# Second-order perturbation theory made rigorous with dressed annihilators: 4 electrons in 4 orbitals of [H₃C···H···SH]⁻ with H1 1.31 Å from C and 1.56 Å from S

The reacting complex [H₃C···H···SH]⁻, with H1 1.31 Å from C and 1.56 Å from S, in a straight line. Bond lengths in Å: C–H5 1.08. We keep 4 electrons in 4 localized RHF/cc-pVDZ orbitals, and freeze the other 24. Filled in the mean field: 1 = σ(C–H5), 2 = σ(H1–C). Empty: 3 = σ*(C–H5), 4 = σ*(C–H1–S).

H = Σ h_pq E_pq + ½ Σ (pq|rs) (E_pq E_rs − δ_qr E_ps), where E_pq = a†_p↑ a_q↑ + a†_p↓ a_q↓. It is defined by these rounded integrals, in units of 10 millihartree, with h_pq = h_qp and (pq|rs) = (qp|rs) = (rs|pq). Any others are zero.
h11 = −191, h22 = −171, h33 = −108, h44 = −79, h12 = −14, h13 = −16, h14 = −5, h23 = −5, h24 = −19, h34 = −1
(11|11) = 68, (11|22) = 41, (11|33) = 62, (11|44) = 34, (22|22) = 62, (22|33) = 43, (22|44) = 55, (33|33) = 62, (33|44) = 36, (44|44) = 59
(12|12) = 2, (13|13) = 15, (14|14) = 1, (23|23) = 2, (24|24) = 13, (34|34) = 1
(11|12) = 2, (11|13) = −1, (11|14) = 1, (11|23) = 3, (11|24) = 9, (11|34) = 1, (22|12) = 3, (22|13) = 9, (22|14) = 2, (22|23) = 1, (22|24) = 3, (33|12) = 1, (33|14) = 1, (33|23) = 2, (33|24) = 10, (44|12) = 2, (44|13) = 7, (44|14) = 2, (44|24) = −6
(12|13) = 1, (12|14) = 1, (12|23) = 2, (12|34) = 1, (13|23) = −1, (13|24) = 4, (14|23) = 1, (14|34) = 1, (23|34) = 2

Proved bounds are rounded outwards, and the gaps between them come from the printed numbers. Means, estimates and other approximate numbers below are rounded one at a time, so a list of them can miss its exact total in the last digit, and one that shows as zero may just be small.

The aim is to bound the lowest energy E of 4 electrons from below. The plan, which follows Hastings, is to square operators that annihilate the ground state to first order in the repulsion. Write E12 for E_pq with p = 1 and q = 2, n1 = E11, T12 = E12 + E21, a1 = a_1↑ and |A|² = A†A.

## Normal order about the mean field

The mean-field determinant Φ = |2200⟩ has the energy −434, which is worked out below. Let i and j run over its filled orbitals and a and b over its empty ones, and count holes and excited electrons by x1 = 2 − n1, x2 = 2 − n2, x3 = n3 and x4 = n4. Then
H = −434 + F + V + V† + W,
where V = ½ Σ (ia|jb) E_ai E_bj excites two electrons:
V = 7.5 E31² − E31E32 + 4 E31E42 + 0.5 E41² + E41E32 + E32² + 6.5 E42²
W is the rest of the repulsion, written with operators X_pq (p ≤ q) that give zero on Φ: the de-excitations E_ia, the T_ij and T_ab, and δn_p, which is n_p less its value in Φ. It is Σ (pq|rs) X_pq† X_rs, with a factor ½ on each term in which neither X is a de-excitation. That leaves a one-electron operator F. It is the Fock operator, measured from Φ,
43 x1 + 29 x2 + 85 x3 + 85 x4 − 9 T12 − T13 + T23 + T24 + T34
less the self-repulsion that W gives to a single hole or excited electron, which is ½ Σ_k (ik|kj) or ½ Σ_c (ac|cb), summed over the orbitals on its own side:
F = 8 x1 − 3 x2 + 53.5 x3 + 55 x4 − 6.5 T12 − T13 + T23 + T24 + T34

## A trial state

H is small enough to diagonalize numerically, so we use the ground state and its energy to choose a short trial state, allowing up to seven configurations and 26 determinants in all. For an upper bound, mix these configurations, where |2↑0↓⟩ means a†_1↑ a†_1↓ a†_2↑ a†_4↓ acting on the vacuum, and so on:
φ1 = |2200⟩
φ2 = |0220⟩
φ3 = |2002⟩
φ4 = |↑↑↓↓⟩ + |↑↓↑↓⟩ − 2|↑↓↓↑⟩ − 2|↓↑↑↓⟩ + |↓↑↓↑⟩ + |↓↓↑↑⟩
φ5 = |2↑0↓⟩ − |2↓0↑⟩
φ6 = |↑↓20⟩ − |↓↑20⟩
φ7 = |↑2↓0⟩ − |↓2↑0⟩
The determinant |2200⟩ has the energy −2·191 − 2·171 + 68 + 62 + 4·41 − 2·2 = −434. By the Slater–Condon rules, the lower triangle of ⟨φi|H + 434|φj⟩ is
φ1: 0
φ2: 15, 168
φ3: 13, 0, 155
φ4: −24, −18, −18, 2022
φ5: 2, 0, −16, 18, 170
φ6: 2, −16, 0, 0, 0, 308
φ7: −2, 0, 0, −12, 14, 2, 192
Take ψ = 100 φ1 − 9 φ2 − 8 φ3 + φ4 − 2 φ5 − φ6 + φ7. Then ⟨ψ|H + 434|ψ⟩ = −27814 and ⟨ψ|ψ⟩ = 10169, so E ≤ −434 − 27814/10169 ≤ −436.73.

For comparison, second-order perturbation theory lowers the energy by Σ (ia|jb)(2 (ia|jb) − (ib|ja))/(ε_a + ε_b − ε_i − ε_j). With the diagonal of the Fock matrix as ε, and one term for each set of orbitals, that is 225/256 + 2/242 + 52/242 + 1/256 + 4/228 + 169/228 ≈ 1.86. It is an estimate, and not a bound in either direction.

## Dropping the rest of the repulsion

W gives zero on Φ, so dropping it costs nothing at first order. But it has to be nonnegative, and the factor ½, or the rounding of the integrals, can spoil that. Here |E23|² has the coefficient 2, T34² has 0.5 and each of their cross terms 2, whose square is more than the product. Add a little of some |X|², and pay for that out of F, using |E_ia|² ≤ x_i + x_a, δn_p² ≤ 2 x_p, and T_pq² ≤ 2 x_p + 2 x_q for two filled or two empty orbitals. Where W has some to spare, it can give to F instead, because an integer q has q² ≥ ±q. We tune these amounts numerically for the best bound, together with the weights of the squares in the next section.

Since the δn add up to zero, δn4 can be eliminated, and an exact Cholesky factorization of the coefficients then shows that
W + δn3² + 6.4 δn4² + 0.7 T12² + |E14|² + 3|E23|² + 1.3 T34² − 2 δn1² − 4.7 δn2² ≥ 0.
The terms after W are at most 0.4 x1 − 0.3 x2 + 7.6 x3 + 16.4 x4, which comes out of F.

## Dressing the annihilators

To first order the ground state is (1 − ½ Σ t_iajb E_ai E_bj) Φ, for some amplitudes t. To that order it is annihilated by a_a + θ_a and by a_i† + θ_i, where
θ_a = Σ t_iajb a_i E_bj (summed over i, j, b) and θ_i = −Σ t_iajb a_a† E_bj (summed over a, j, b).
Square each of these with a weight w_p, and add its partner w_p |θ_p†|², and the same for spin down. The squares contain w_p x_p, which comes out of F. Their cross terms add up to exactly V + V† if
t_iajb = (ia|jb)/(w_i + w_a + w_j + w_b).
What remains is the anticommutator w_p (θ†θ + θθ†), in which the partner has cancelled the terms with six fermion operators. To bound it, expand θ = Σ c_m m, where each m is a different product of three operators that create holes or excited electrons. Each m†m + mm† is at most 1. If m and m′ have no factor in common, m† anticommutes with m′. If they share one or two factors, their cross terms are at most ½ |c c′| or |c c′| times the number of holes and excited electrons in the spin orbitals that they don't share.

The constants add up to the second-order formula with w_a in place of ε_a and −w_i in place of ε_i, so the weights should be as large as F allows. Its coefficients of x, after paying for W, are (7.6, −2.7, 45.9, 38.6). There are as many holes as excited electrons, so a chemical potential can move any amount from one side to the other. Only the sums w_i + w_a matter, and the tightest limit is about w2 + w4 ≤ 35.9. It can be worth exceeding a limit, but then the leftover one-electron operator goes negative, and that is paid for below. To avoid that, some must also be kept back for the cross terms, and a term b T_pq between two filled or two empty orbitals needs the amounts kept back from them to have a product of about b² or more. We alternate between tuning and adjusting what is kept back for the cross terms, and stop after three adjustments. Tuning the weights numerically, together with the changes to W, gives
w1 = 22, w2 = 12, w3 = 16, w4 = 12
The second-order formula then gives 225/76 + 2/66 + 52/62 + 1/68 + 4/56 + 169/48 ≈ 7.44.
With Σ for the sum over the two spins, and rounding up,
θ1 = −(15/76) a3†E31 + (1/66) a3†E32 − (4/62) a3†E42 − (1/68) a4†E41 − (1/62) a4†E32
22 Σ (θ1†θ1 + θ1θ1†) ≤ 2.04 + 0.37 x1 + 0.47 x2 + 0.44 x3 + 0.5 x4
θ2 = (1/66) a3†E31 − (1/62) a3†E41 − (2/56) a3†E32 − (4/62) a4†E31 − (13/48) a4†E42
12 Σ (θ2†θ2 + θ2θ2†) ≤ 1.96 + 0.3 x1 + 0.25 x2 + 0.43 x3 + 0.4 x4
θ3 = (15/76) a1E31 − (1/66) a1E32 + (4/62) a1E42 − (1/66) a2E31 + (1/62) a2E41 + (2/56) a2E32
16 Σ (θ3†θ3 + θ3θ3†) ≤ 1.52 + 0.52 x1 + 0.55 x2 + 0.28 x3 + 0.34 x4
θ4 = (1/68) a1E41 + (1/62) a1E32 + (4/62) a2E31 + (13/48) a2E42
12 Σ (θ4†θ4 + θ4θ4†) ≤ 1.93 + 0.32 x1 + 0.3 x2 + 0.27 x3 + 0.23 x4

Subtracting all this leaves the one-electron operator
−15.91 x1 − 16.27 x2 + 28.48 x3 + 25.13 x4 − 6.5 T12 − T13 + T23 + T24 + T34
It is zero in Φ. Filling the lowest eigenvectors of its matrix, with their eigenvalues bounded in exact arithmetic, shows that it is never below −0.88. Hence
E ≥ −434 − 2.04 − 1.96 − 1.52 − 1.93 − 0.88 = −442.33

The lower bound is at most 5.60 below the upper bound. Evaluating each nonnegative part in ψ shows where that slack lies.

| part | slack |
| --- | --- |
| the squares of the dressed operators | 3.18 |
| their partners | 0.06 |
| the bounds on the anticommutators | 0.12 |
| the dropped W, and the bounds on the terms added to it | 1.14 |
| the leftover one-electron operator | 1.10 |

We also tried keeping parts of |E13|² and |E24|² back from W and dressing them too, but that raised the bound by only about 0.02, so we stay with the simpler proof. For such a try we roughly estimate each de-excitation's gain, and take up to four, in the order of their orbitals, from those whose estimates are over 8% of the largest.

## Result

So −442.33 ≤ E ≤ −436.73 is proved for this Hamiltonian. The window is 5.60 wide (about 56 millihartree), against the 2.73 by which the upper bound lies below the mean-field determinant. Diagonalizing in floating point gives E ≈ −436.82, which isn't part of the proof.

# The same method for 4 electrons in 4 orbitals of [H₃C···H···SH]⁻ with H1 1.48 Å from C and 1.44 Å from S

The reacting complex [H₃C···H···SH]⁻, with H1 1.48 Å from C and 1.44 Å from S, in a straight line. Bond lengths in Å: C–H5 1.08. We keep 4 electrons in 4 localized RHF/cc-pVDZ orbitals, and freeze the other 24. Filled in the mean field: 1 = σ(C–H5), 2 = σ(H1–C). Empty: 3 = σ*(C–H5), 4 = σ*(C–H1–S).

H = Σ h_pq E_pq + ½ Σ (pq|rs) (E_pq E_rs − δ_qr E_ps), where E_pq = a†_p↑ a_q↑ + a†_p↓ a_q↓. It is defined by these rounded integrals, in units of 10 millihartree, with h_pq = h_qp and (pq|rs) = (qp|rs) = (rs|pq). Any others are zero.
h11 = −188, h22 = −157, h33 = −105, h44 = −66, h12 = −13, h13 = −15, h14 = −3, h23 = −5, h24 = −22, h34 = −1
(11|11) = 68, (11|22) = 41, (11|33) = 62, (11|44) = 31, (22|22) = 58, (22|33) = 43, (22|44) = 48, (33|33) = 63, (33|44) = 32, (44|44) = 56
(12|12) = 2, (13|13) = 15, (14|14) = 1, (23|23) = 2, (24|24) = 11, (34|34) = 1
(11|12) = 2, (11|13) = −1, (11|14) = 1, (11|23) = 3, (11|24) = 9, (11|34) = 1, (22|12) = 3, (22|13) = 9, (22|14) = 2, (22|23) = 1, (22|24) = 5, (33|12) = 1, (33|13) = 1, (33|23) = 2, (33|24) = 10, (44|12) = 2, (44|13) = 6, (44|14) = 1, (44|24) = −6
(12|13) = 1, (12|14) = 1, (12|23) = 2, (12|34) = 1, (13|23) = −1, (13|24) = 4, (14|23) = 1, (14|34) = 1, (23|34) = 1

The aim is to bound the lowest energy E of 4 electrons from below.

## Normal order about the mean field

The mean-field determinant Φ = |2200⟩ has the energy −404, which is worked out below. Let i and j run over its filled orbitals and a and b over its empty ones, and count holes and excited electrons by x1 = 2 − n1, x2 = 2 − n2, x3 = n3 and x4 = n4. Then
H = −404 + F + V + V† + W,
where V = ½ Σ (ia|jb) E_ai E_bj excites two electrons:
V = 7.5 E31² − E31E32 + 4 E31E42 + 0.5 E41² + E41E32 + E32² + 5.5 E42²
W is the rest of the repulsion, written with operators X_pq (p ≤ q) that give zero on Φ: the de-excitations E_ia, the T_ij and T_ab, and δn_p, which is n_p less its value in Φ. That leaves a one-electron operator F. It is the Fock operator, measured from Φ,
40 x1 + 19 x2 + 88 x3 + 80 x4 − 8 T12 + 2 T14 + T23 + T34
less the self-repulsion that W gives to a single hole or excited electron, which is ½ Σ_k (ik|kj) or ½ Σ_c (ac|cb), summed over the orbitals on its own side:
F = 5 x1 − 11 x2 + 56 x3 + 51.5 x4 − 5.5 T12 + 2 T14 + T23 + T34

## A trial state

H is small enough to diagonalize numerically, so we use the ground state and its energy to choose a short trial state, allowing up to seven configurations and 26 determinants in all. For an upper bound, mix these configurations, where |↑20↓⟩ means a†_1↑ a†_2↑ a†_2↓ a†_4↓ acting on the vacuum, and so on:
φ1 = |2200⟩
φ2 = |0220⟩
φ3 = |2002⟩
φ4 = |↑↑↓↓⟩ + |↑↓↑↓⟩ − 2|↑↓↓↑⟩ − 2|↓↑↑↓⟩ + |↓↑↓↑⟩ + |↓↓↑↑⟩
φ5 = |↑20↓⟩ − |↓20↑⟩
φ6 = |↑↓20⟩ − |↓↑20⟩
φ7 = |2↑↓0⟩ − |2↓↑0⟩
The determinant |2200⟩ has the energy −2·188 − 2·157 + 68 + 58 + 4·41 − 2·2 = −404. By the Slater–Condon rules, the lower triangle of ⟨φi|H + 404|φj⟩ is
φ1: 0
φ2: 15, 169
φ3: 11, 0, 142
φ4: −24, −18, −18, 1878
φ5: 4, 0, 0, 6, 182
φ6: 2, −14, 0, 0, −2, 296
φ7: 2, −2, 0, 0, 2, 20, 136
Take ψ = 100 φ1 − 9 φ2 − 7 φ3 + φ4 − 2 φ5 − φ6 − φ7. Then ⟨ψ|H + 404|ψ⟩ = −25611 and ⟨ψ|ψ⟩ = 10154, so E ≤ −404 − 25611/10154 ≤ −406.52.

For comparison, second-order perturbation theory lowers the energy by Σ (ia|jb)(2 (ia|jb) − (ib|ja))/(ε_a + ε_b − ε_i − ε_j). With the diagonal of the Fock matrix as ε, and one term for each set of orbitals, that is 225/256 + 2/235 + 52/227 + 1/240 + 4/214 + 121/198 ≈ 1.75.

## Dropping the rest of the repulsion

W gives zero on Φ, so dropping it costs nothing at first order. But it has to be nonnegative, and the factor ½, or the rounding of the integrals, can spoil that. Here T12² has the coefficient 1, |E23|² has 2 and each of their cross terms 2, whose square is more than the product. Add a little of some |X|², and pay for that out of F, using |E_ia|² ≤ x_i + x_a, δn_p² ≤ 2 x_p, and T_pq² ≤ 2 x_p + 2 x_q for two filled or two empty orbitals. Where W has some to spare, it can give to F instead, because an integer q has q² ≥ ±q.

Since the δn add up to zero, δn4 can be eliminated, and an exact Cholesky factorization of the coefficients then shows that
W + 3.2 δn4² + 0.4 T12² + 1.4|E14|² + 2.7|E23|² + 1.8|E24|² + 0.4 T34² − 2.7 δn1² − 0.6 δn2² ≥ 0.
The terms after W are at most −0.5 x1 + 4.7 x2 + 3.5 x3 + 10.4 x4, which comes out of F.

## Dressing the annihilators

The constants add up to the second-order formula with w_a in place of ε_a and −w_i in place of ε_i, so the weights should be as large as F allows. Its coefficients of x, after paying for W, are (5.5, −15.7, 52.5, 41.1). Only the sums w_i + w_a matter, and the tightest limit is about w2 + w4 ≤ 25.4. It can be worth exceeding a limit, but then the leftover one-electron operator goes negative, and that is paid for below. Tuning the weights numerically, together with the changes to W, gives
w1 = 19, w2 = 8.6, w3 = 17, w4 = 8.6
The second-order formula then gives 225/72 + 2/61.6 + 52/53.2 + 1/55.2 + 4/51.2 + 121/34.4 ≈ 7.75.
With Σ for the sum over the two spins, and rounding up,
θ1 = −(15/72) a3†E31 + (1/61.6) a3†E32 − (4/53.2) a3†E42 − (1/55.2) a4†E41 − (1/53.2) a4†E32
19 Σ (θ1†θ1 + θ1θ1†) ≤ 2.03 + 0.39 x1 + 0.51 x2 + 0.48 x3 + 0.55 x4
θ2 = (1/61.6) a3†E31 − (1/53.2) a3†E41 − (2/51.2) a3†E32 − (4/53.2) a4†E31 − (11/34.4) a4†E42
8.6 Σ (θ2†θ2 + θ2θ2†) ≤ 1.95 + 0.3 x1 + 0.24 x2 + 0.41 x3 + 0.38 x4
θ3 = (15/72) a1E31 − (1/61.6) a1E32 + (4/53.2) a1E42 − (1/61.6) a2E31 + (1/53.2) a2E41 + (2/51.2) a2E32
17 Σ (θ3†θ3 + θ3θ3†) ≤ 1.86 + 0.66 x1 + 0.71 x2 + 0.36 x3 + 0.45 x4
θ4 = (1/55.2) a1E41 + (1/53.2) a1E32 + (4/53.2) a2E31 + (11/34.4) a2E42
8.6 Σ (θ4†θ4 + θ4θ4†) ≤ 1.93 + 0.32 x1 + 0.29 x2 + 0.27 x3 + 0.22 x4

Subtracting all this leaves the one-electron operator
−15.17 x1 − 26.05 x2 + 33.98 x3 + 30.9 x4 − 5.5 T12 + 2 T14 + T23 + T34
It is zero in Φ. Filling the lowest eigenvectors of its matrix, with their eigenvalues bounded in exact arithmetic, shows that it is never below −1.24. Hence
E ≥ −404 − 2.03 − 1.95 − 1.86 − 1.93 − 1.24 = −413.01

The lower bound is at most 6.49 below the upper bound.

| part | slack |
| --- | --- |
| the squares of the dressed operators | 3.84 |
| their partners | 0.05 |
| the bounds on the anticommutators | 0.13 |
| the dropped W, and the bounds on the terms added to it | 1.05 |
| the leftover one-electron operator | 1.42 |

We also tried keeping parts of |E13|² and |E24|² back from W and dressing them too, but that raised the bound by only about 0.14, so we stay with the simpler proof.

## Result

So −413.01 ≤ E ≤ −406.52 is proved for this Hamiltonian. The window is 6.49 wide (about 65 millihartree), against the 2.52 by which the upper bound lies below the mean-field determinant. Diagonalizing in floating point gives E ≈ −406.60, which isn't part of the proof.

# The same method for 4 electrons in 4 orbitals of [H₃C···H···SH]⁻ with H1 1.78 Å from C and 1.37 Å from S

The reacting complex [H₃C···H···SH]⁻, with H1 1.78 Å from C and 1.37 Å from S, in a straight line. Bond lengths in Å: C–H5 1.08. We keep 4 electrons in 4 localized RHF/cc-pVDZ orbitals, and freeze the other 24. Filled in the mean field: 1 = σ(C–H5), 2 = sp(C). Empty: 3 = σ*(C–H5), 4 = σ*(C–H1–S).

H = Σ h_pq E_pq + ½ Σ (pq|rs) (E_pq E_rs − δ_qr E_ps), where E_pq = a†_p↑ a_q↑ + a†_p↓ a_q↓. It is defined by these rounded integrals, in units of 10 millihartree, with h_pq = h_qp and (pq|rs) = (qp|rs) = (rs|pq). Any others are zero.
h11 = −185, h22 = −144, h33 = −102, h44 = −50, h12 = −12, h13 = −15, h14 = −2, h23 = −5, h24 = −23, h34 = −2
(11|11) = 67, (11|22) = 40, (11|33) = 62, (11|44) = 26, (22|22) = 54, (22|33) = 43, (22|44) = 38, (33|33) = 63, (33|44) = 27, (44|44) = 54
(12|12) = 2, (13|13) = 15, (14|14) = 1, (23|23) = 3, (24|24) = 7, (34|34) = 1
(11|12) = 1, (11|13) = −1, (11|23) = 3, (11|24) = 8, (22|12) = 3, (22|13) = 9, (22|14) = 1, (22|23) = 1, (22|24) = 7, (33|12) = 1, (33|13) = 1, (33|23) = 2, (33|24) = 9, (44|12) = 2, (44|13) = 4, (44|14) = 1, (44|24) = −6
(12|13) = 1, (12|14) = 1, (12|23) = 2, (12|34) = 1, (13|23) = −1, (13|24) = 3, (14|23) = 1, (14|34) = 1, (23|34) = 1

The aim is to bound the lowest energy E of 4 electrons from below.

## Normal order about the mean field

The mean-field determinant Φ = |2200⟩ has the energy −381, which is worked out below. Let i and j run over its filled orbitals and a and b over its empty ones, and count holes and excited electrons by x1 = 2 − n1, x2 = 2 − n2, x3 = n3 and x4 = n4. Then
H = −381 + F + V + V† + W,
where V = ½ Σ (ia|jb) E_ai E_bj excites two electrons:
V = 7.5 E31² − E31E32 + 3 E31E42 + 0.5 E41² + E41E32 + 1.5 E32² + 3.5 E42²
W is the rest of the repulsion, written with operators X_pq (p ≤ q) that give zero on Φ: the de-excitations E_ia, the T_ij and T_ab, and δn_p, which is n_p less its value in Φ. That leaves a one-electron operator F. It is the Fock operator, measured from Φ,
40 x1 + 12 x2 + 90 x3 + 70 x4 − 8 T12 + T23 − T24 − 2 T34
less the self-repulsion that W gives to a single hole or excited electron, which is ½ Σ_k (ik|kj) or ½ Σ_c (ac|cb), summed over the orbitals on its own side:
F = 5.5 x1 − 16 x2 + 58 x3 + 42.5 x4 − 6 T12 + T23 − T24 − 2 T34

## A trial state

H is small enough to diagonalize numerically, so we use the ground state and its energy to choose a short trial state, allowing up to seven configurations and 26 determinants in all. For an upper bound, mix these configurations, where |↑↓20⟩ means a†_1↑ a†_2↓ a†_3↑ a†_3↓ acting on the vacuum, and so on:
φ1 = |2200⟩
φ2 = |0220⟩
φ3 = |2002⟩
φ4 = |↑↑↓↓⟩ + |↑↓↑↓⟩ − 2|↑↓↓↑⟩ − 2|↓↑↑↓⟩ + |↓↑↓↑⟩ + |↓↓↑↑⟩
φ5 = |2020⟩
φ6 = |↑↓20⟩ − |↓↑20⟩
The determinant |2200⟩ has the energy −2·185 − 2·144 + 67 + 54 + 4·40 − 2·2 = −381. By the Slater–Condon rules, the lower triangle of ⟨φi|H + 381|φj⟩ is
φ1: 0
φ2: 15, 172
φ3: 7, 0, 134
φ4: −18, −12, −12, 1734
φ5: 3, 2, 1, 6, 155
φ6: 2, −12, 0, −12, −16, 290
Take ψ = 100 φ1 − 9 φ2 − 5 φ3 + φ4 − 2 φ5 − φ6. Then ⟨ψ|H + 381|ψ⟩ = −19126 and ⟨ψ|ψ⟩ = 10124, so E ≤ −381 − 19126/10124 ≤ −382.88.

For comparison, second-order perturbation theory lowers the energy by Σ (ia|jb)(2 (ia|jb) − (ib|ja))/(ε_a + ε_b − ε_i − ε_j). With the diagonal of the Fock matrix as ε, and one term for each set of orbitals, that is 225/260 + 2/232 + 28/212 + 1/220 + 9/204 + 49/164 ≈ 1.35.

## Dropping the rest of the repulsion

W gives zero on Φ, so dropping it costs nothing at first order. But it has to be nonnegative, and the factor ½, or the rounding of the integrals, can spoil that. Here |E14|² has the coefficient 1, T34² has 0.5 and each of their cross terms 1, whose square is more than the product. Add a little of some |X|², and pay for that out of F, using |E_ia|² ≤ x_i + x_a, δn_p² ≤ 2 x_p, and T_pq² ≤ 2 x_p + 2 x_q for two filled or two empty orbitals. Where W has some to spare, it can give to F instead, because an integer q has q² ≥ ±q.

Since the δn add up to zero, δn4 can be eliminated, and an exact Cholesky factorization of the coefficients then shows that
W + 0.5 T12² + 0.8|E14|² + 1.8|E23|² + 4.2|E24|² + 0.4 T34² − 1.2 δn1² − 0.4 δn3² ≥ 0.
The terms after W are at most 0.6 x1 + 7 x2 + 2.2 x3 + 5.8 x4, which comes out of F.

## Dressing the annihilators

The constants add up to the second-order formula with w_a in place of ε_a and −w_i in place of ε_i, so the weights should be as large as F allows. Its coefficients of x, after paying for W, are (4.9, −23, 55.8, 36.7). Only the sums w_i + w_a matter, and the tightest limit is about w2 + w4 ≤ 13.7. It can be worth exceeding a limit, but then the leftover one-electron operator goes negative, and that is paid for below. Tuning the weights numerically, together with the changes to W, gives
w1 = 18, w2 = 3.4, w3 = 22, w4 = 3.4
The second-order formula then gives 225/80 + 2/65.4 + 28/46.8 + 1/42.8 + 9/50.8 + 49/13.6 ≈ 7.24.
With Σ for the sum over the two spins, and rounding up,
θ1 = −(15/80) a3†E31 + (1/65.4) a3†E32 − (3/46.8) a3†E42 − (1/42.8) a4†E41 − (1/46.8) a4†E32
18 Σ (θ1†θ1 + θ1θ1†) ≤ 1.53 + 0.3 x1 + 0.38 x2 + 0.4 x3 + 0.43 x4
θ2 = (1/65.4) a3†E31 − (1/46.8) a3†E41 − (3/50.8) a3†E32 − (3/46.8) a4†E31 − (7/13.6) a4†E42
3.4 Σ (θ2†θ2 + θ2θ2†) ≤ 1.88 + 0.15 x1 + 0.13 x2 + 0.25 x3 + 0.25 x4
θ3 = (15/80) a1E31 − (1/65.4) a1E32 + (3/46.8) a1E42 − (1/65.4) a2E31 + (1/46.8) a2E41 + (3/50.8) a2E32
22 Σ (θ3†θ3 + θ3θ3†) ≤ 2.01 + 0.83 x1 + 0.87 x2 + 0.4 x3 + 0.48 x4
θ4 = (1/42.8) a1E41 + (1/46.8) a1E32 + (3/46.8) a2E31 + (7/13.6) a2E42
3.4 Σ (θ4†θ4 + θ4θ4†) ≤ 1.85 + 0.18 x1 + 0.17 x2 + 0.13 x3 + 0.12 x4

Subtracting all this leaves the one-electron operator
−14.56 x1 − 27.95 x2 + 32.62 x3 + 32.02 x4 − 6 T12 + T23 − T24 − 2 T34
It is zero in Φ. Filling the lowest eigenvectors of its matrix, with their eigenvalues bounded in exact arithmetic, shows that it is never below −0.84. Hence
E ≥ −381 − 1.53 − 1.88 − 2.01 − 1.85 − 0.84 = −389.11

The lower bound is at most 6.23 below the upper bound.

| part | slack |
| --- | --- |
| the squares of the dressed operators | 4.09 |
| their partners | 0.04 |
| the bounds on the anticommutators | 0.10 |
| the dropped W, and the bounds on the terms added to it | 0.83 |
| the leftover one-electron operator | 1.16 |
| rounding of the total and of the rows above | 0.01 |

We also tried keeping parts of |E13|² and |E24|² back from W and dressing them too, but that raised the bound by only about 0.07, so we stay with the simpler proof.

## Result

So −389.11 ≤ E ≤ −382.88 is proved for this Hamiltonian. The window is 6.23 wide (about 62 millihartree), against the 1.88 by which the upper bound lies below the mean-field determinant. Diagonalizing in floating point gives E ≈ −382.94, which isn't part of the proof.